Proving Temple's hypothesis for ¹A₁, ³A₁ and ³B₂ in BeH₃⁵⁺ (T shape, R = 1.25 bohr)

Two electrons move in the continuum around fixed nuclei: H(1), H(2) and H(3) are each a distance R from Be, with H(1) and H(2) opposite and H(3) at right angles to them, where R = 1.25. In atomic units Ĥ = h₁ + h₂ + 1/r₁₂, with h = −∇²/2 − 4/r_Be − 1/r_H(1) − 1/r_H(2) − 1/r_H(3). Energies omit the nuclear repulsion, 3·4/1.25 + 2·1/1.768 + 1/2.5 ≈ 11.131. The point group is C2v, with Be at (0, 0, −0.18), H(1) at (0, 1.25, −0.18), H(2) at (0, −1.25, −0.18) and H(3) at (0, 0, 1.07). In each of the sectors ¹A₁ (totally symmetric), ³A₁ and ³B₂ (transforming like y), the levels are E₀ ≤ E₁ ≤ …, with each multiplet counted once. How much repulsion must a bound on E₁ keep for Temple's inequality to bound E₀?

Bounds are rounded outwards (lower ones and ρ down, upper ones up). Gaps and widths come from the printed numbers, and the gaps are rounded up.

For a normalized ψ of K symmetrized correlated Gaussians, λ = ⟨Ĥ⟩ is an upper bound and r = (Ĥ − λ)ψ is the residual. If λ < ρ ≤ E₁, then (Ĥ − E₀)(Ĥ − ρ) ≥ 0, which gives Temple's E₀ ≥ λ − ‖r‖²/(ρ − λ). Even with half its kinetic energy, h is certified to stay above −19.8. So with T the electrons' kinetic energy and any s > 0, Ĥ + c ≥ (T + s)/2 for c = 39.6 + s/2. Dividing the product by Ĥ + c discounts the residual's short wavelengths, and gives the weighted bound E₀ ≥ λ − μ(ρ + c)/(ρ − λ) for a certified μ ≥ 2⟨r|(T + s)⁻¹|r⟩. Both norms are rounded up far enough to cover the rounding of λ.

The states of h below −1.16 are counted by the eigenvalues above 1 of its Birman–Schwinger kernel. Expanding that in 2024 Sturmians, with a bound on the rest, shows that eigenvalue number 31 is at most 0.953, so there are only 30: 13×a₁ + 7×b₂ + 7×b₁ + 3×a₂. Gaussian orbitals |i⟩ approximate those, and 3×b₂ + 6×a₁ + 3×b₁ + a₂ more, marked °, allow for correlation. Bounds on their residuals prove h ≥ Σ eᵢ|i⟩⟨i| − 1.16(1 − P), where P projects on all 43. These are the main ones used below, with their radius about the centre of charge, their mean inverse distance from each kind of centre (which shows where they sit) and their e:

orbital | √⟨r²⟩ | ⟨1/r_Be⟩ | ⟨1/r_H(1)⟩ | ⟨1/r_H(3)⟩ | e
1a₁ | 0.465 | 4.00 | 0.80 | 0.81 | −10.408
2a₁ | 1.15 | 1.15 | 0.69 | 1.40 | −4.563
1b₂ | 1.18 | 1.09 | 1.02 | 0.68 | −4.559
3a₁ | 1.38 | 1.12 | 0.86 | 0.57 | −3.994
4a₁ | 1.6 | 0.77 | 0.78 | 0.79 | −2.896
2b₂ | 1.8 | 0.66 | 0.62 | 0.68 | −2.547
3b₂ | 2.3 | 0.68 | 0.61 | 0.47 | −2.298
6a₁ | 2.3 | 0.61 | 0.46 | 0.63 | −2.257
7a₁ | 2.7 | 0.59 | 0.46 | 0.35 | −2.016
4b₂ | 2.5 | 0.49 | 0.58 | 0.46 | −1.677
6b₂ | 3.5 | 0.39 | 0.37 | 0.39 | −1.448
12a₁ | 4.0 | 0.37 | 0.30 | 0.37 | −1.335
13a₁ | 4.5 | 0.36 | 0.29 | 0.24 | −1.218
9b₂° | 2.0 | 1.07 | 0.68 | 0.74 | −0.429
10b₂° | 1.9 | 1.80 | 0.72 | 0.65 | −0.202
18a₁° | 1.2 | 3.30 | 0.82 | 1.28 | 0.558
19a₁° | 1.1 | 2.03 | 0.83 | 1.32 | 1.077

Without repulsion a configuration has its bare energy, the sum of its e. A state with an electron outside P is only known to lie above −10.408 − 1.16 = −11.568, a ceiling on every bound from these orbitals. Bazley's projection restores part of the repulsion: by Cauchy–Schwarz, 1/r₁₂ is at least the operator that is (Q r₁₂ Q)⁻¹ on a set Q of configurations and 0 elsewhere, so that replacement lowers every level. A bound is set either by an eigenvalue of the matrix inside Q or by something left outside. Q starts from the lowest two configurations. Each later step adds the lowest one outside if that holds the bound down, and otherwise the one that gains most at that step. The first few give a certificate: with their bare energies D on a diagonal and a rounded matrix M ≥ Q r₁₂ Q, completing squares in D + M⁻¹ − x leaves as many negative ones as there are eigenvalues below x. That is done with the exact M⁻¹ and shown rounded, without terms under 0.0005, and rounding M and x can leave it a little below the table's row for the same configurations. The conclusions use each table's last row, and not these short certificates. Each table also shows how far below λ the two bounds on E₀ fall with that ρ, rounded up.

¹A₁ has 19·20/2 (a₁⊗a₁) + 10·11/2 (b₂⊗b₂) + 10·11/2 (b₁⊗b₁) + 4·5/2 (a₂⊗a₂) = 310 configurations. With K = 128 (18 s), λ = −18.4688232, ‖r‖² = 1.24, s = 10, c = 44.6 and μ = 4.51×10⁻⁶.

added to Q | its bare energy | ρ set by | ρ | ρ − λ | Temple gap | weighted gap
nothing |  | 1a₁ 2a₁ | −14.971 | 3.4978232 | 0.355 | 0.0000383
(1a₁)² | −10.408 − 10.408 = −20.816 | 1a₁ 2a₁ | −14.971 | 3.4978232 | 0.355 | 0.0000383
1a₁ 2a₁ | −10.408 − 4.563 = −14.971 | 1a₁ 3a₁ | −14.402 | 4.0668232 | 0.305 | 0.0000335
1a₁ 3a₁ | −10.408 − 3.994 = −14.402 | Q's matrix | −14.106 | 4.3628232 | 0.285 | 0.0000316
1a₁ 6a₁ | −10.408 − 2.257 = −12.665 | Q's matrix | −14.078 | 4.3908232 | 0.283 | 0.0000314
1a₁ 18a₁° | −10.408 + 0.558 = −9.850 | Q's matrix | −14.065 | 4.4038232 | 0.282 | 0.0000313
1a₁ 12a₁ | −10.408 − 1.335 = −11.743 | Q's matrix | −14.053 | 4.4158232 | 0.281 | 0.0000312
all 310 |  | Q's matrix | −13.961 | 4.5078232 | 0.276 | 0.0000307

Dropping the repulsion already gives ρ > λ. For the first three, with x = −14.107:

rows of M | rows of M⁻¹, to four decimals | diagonal of D + M⁻¹ − x
0.549  −0.117  −0.131 | 1.9022  0.1733  0.1834 | −4.8068
−0.117  1.189  0.090 | 0.1733  0.8614  −0.0430 | −0.0026
−0.131  0.090  1.274 | 0.1834  −0.0430  0.8068 | 0.5118

The quadratic form is about −4.807(v₁ − 0.036v₂ − 0.038v₃)² + 0.519(v₃ − 0.070v₂)² + 0.0010v₂². Outside Q nothing is below 1a₁ 4a₁ at −13.304, so E₁ ≥ −14.107, against the table's −14.106.

³A₁ has 19·18/2 (a₁⊗a₁) + 10·9/2 (b₂⊗b₂) + 10·9/2 (b₁⊗b₁) + 4·3/2 (a₂⊗a₂) = 267 configurations. With K = 256 (63 s), λ = −14.076488, ‖r‖² = 1.06, s = 10, c = 44.6 and μ = 1.26×10⁻⁵.

added to Q | its bare energy | ρ set by | ρ | ρ − λ | Temple gap | weighted gap
nothing |  | 1a₁ 3a₁ | −14.402 | −0.325512 | no bound | no bound
1a₁ 2a₁ | −10.408 − 4.563 = −14.971 | Q's matrix | −14.173 | −0.096512 | no bound | no bound
1a₁ 3a₁ | −10.408 − 3.994 = −14.402 | Q's matrix | −13.638 | 0.438488 | 2.42 | 0.000890
1a₁ 7a₁ | −10.408 − 2.016 = −12.424 | Q's matrix | −13.617 | 0.459488 | 2.31 | 0.000850
1a₁ 13a₁ | −10.408 − 1.218 = −11.626 | Q's matrix | −13.611 | 0.465488 | 2.28 | 0.000839
1a₁ 18a₁° | −10.408 + 0.558 = −9.850 | Q's matrix | −13.605 | 0.471488 | 2.25 | 0.000829
1a₁ 19a₁° | −10.408 + 1.077 = −9.331 | Q's matrix | −13.599 | 0.477488 | 2.22 | 0.000819
all 267 |  | Q's matrix | −13.557 | 0.519488 | 2.05 | 0.000753

In this order it takes two configurations to lift ρ above λ. For the first three, with x = −13.618:

rows of M | rows of M⁻¹, to four decimals | diagonal of D + M⁻¹ − x
1.254  −0.068  0.016 | 0.7997  0.0414  0.0006 | −0.5533
−0.068  1.318  −0.346 | 0.0414  0.7893  0.1083 | 0.0053
0.016  −0.346  2.515 | 0.0006  0.1083  0.4125 | 1.6065

The quadratic form is about 1.607(v₃ + 0.067v₂)² − 0.553(v₁ − 0.075v₂)² + 0.0011v₂². Outside Q nothing is below 1a₁ 4a₁ at −13.304, so E₁ ≥ −13.618, against the table's −13.617.

³B₂ has 19·10 (a₁⊗b₂) + 10·4 (b₁⊗a₂) = 230 configurations. With K = 256 (65 s), λ = −14.0292036, ‖r‖² = 0.946, s = 10, c = 44.6 and μ = 4.27×10⁻⁶.

added to Q | its bare energy | ρ set by | ρ | ρ − λ | Temple gap | weighted gap
nothing |  | 1a₁ 2b₂ | −12.955 | 1.0742036 | 0.881 | 0.0001258
1a₁ 1b₂ | −10.408 − 4.559 = −14.967 | 1a₁ 2b₂ | −12.955 | 1.0742036 | 0.881 | 0.0001258
1a₁ 2b₂ | −10.408 − 2.547 = −12.955 | 1a₁ 3b₂ | −12.706 | 1.3232036 | 0.715 | 0.0001030
1a₁ 3b₂ | −10.408 − 2.298 = −12.706 | Q's matrix | −12.392 | 1.6372036 | 0.578 | 0.0000841
1a₁ 6b₂ | −10.408 − 1.448 = −11.856 | Q's matrix | −12.377 | 1.6522036 | 0.573 | 0.0000833
1a₁ 9b₂° | −10.408 − 0.429 = −10.837 | Q's matrix | −12.360 | 1.6692036 | 0.567 | 0.0000825
1a₁ 10b₂° | −10.408 − 0.202 = −10.610 | Q's matrix | −12.358 | 1.6712036 | 0.567 | 0.0000824
all 230 |  | Q's matrix | −12.348 | 1.6812036 | 0.563 | 0.0000820

Dropping the repulsion already gives ρ > λ. For the first three, with x = −12.393:

rows of M | rows of M⁻¹, to four decimals | diagonal of D + M⁻¹ − x
1.206  −0.066  −0.325 | 0.8660  0.0275  0.1312 | −1.7080
−0.066  1.781  0.062 | 0.0275  0.5629  −0.0122 | 0.0009
−0.325  0.062  2.133 | 0.1312  −0.0122  0.4892 | 0.1762

The quadratic form is about −1.708(v₁ − 0.016v₂ − 0.077v₃)² + 0.186(v₃ − 0.054v₂)² + 0.0008v₂². Outside Q nothing is below 1a₁ 4b₂ at −12.085, so E₁ ≥ −12.393, against the table's −12.392.

Below, E₀ is enclosed by λ and the smallest gap. Separate Ritz calculations bound E₁ from above. The width of E₀'s enclosure is given relative to the ionization energy (the ion's ground energy, from a separate trial function, less this level's upper bound: −10.405 + 18.468 = 8.063 for ¹A₁, −10.405 + 14.076 = 3.671 for ³A₁, −10.405 + 14.029 = 3.624 for ³B₂).

sector | leading configurations of E₀ → E₁ (uncertified) | E₀ | width | E₁ | E₁ − E₀
¹A₁ | (1a₁)² (98%) → 1a₁ 2a₁ (96%) | [−18.4688539, −18.4688232] | 0.00038% | [−13.961, −13.913] | [4.507, 4.556]
³A₁ | 1a₁ 2a₁ (97%) → 1a₁ 3a₁ (97%) | [−14.077241, −14.076488] | 0.021% | [−13.557, −13.540] | [0.519, 0.538]
³B₂ | 1a₁ 1b₂ (98%) → 1a₁ 2b₂ (97%) | [−14.0292856, −14.0292036] | 0.0023% | [−12.348, −12.332] | [1.681, 1.698]

The second Ritz value of ψ's Gaussians, −13.837 in ¹A₁ and −12.292 in ³B₂, is above E₁ and would be a false ρ. The lowest triplet is ³A₁, as the same methods give ³B₂ ≥ −14.0292856, ³B₁ ≥ −13.456 and ³A₂ ≥ −12.248.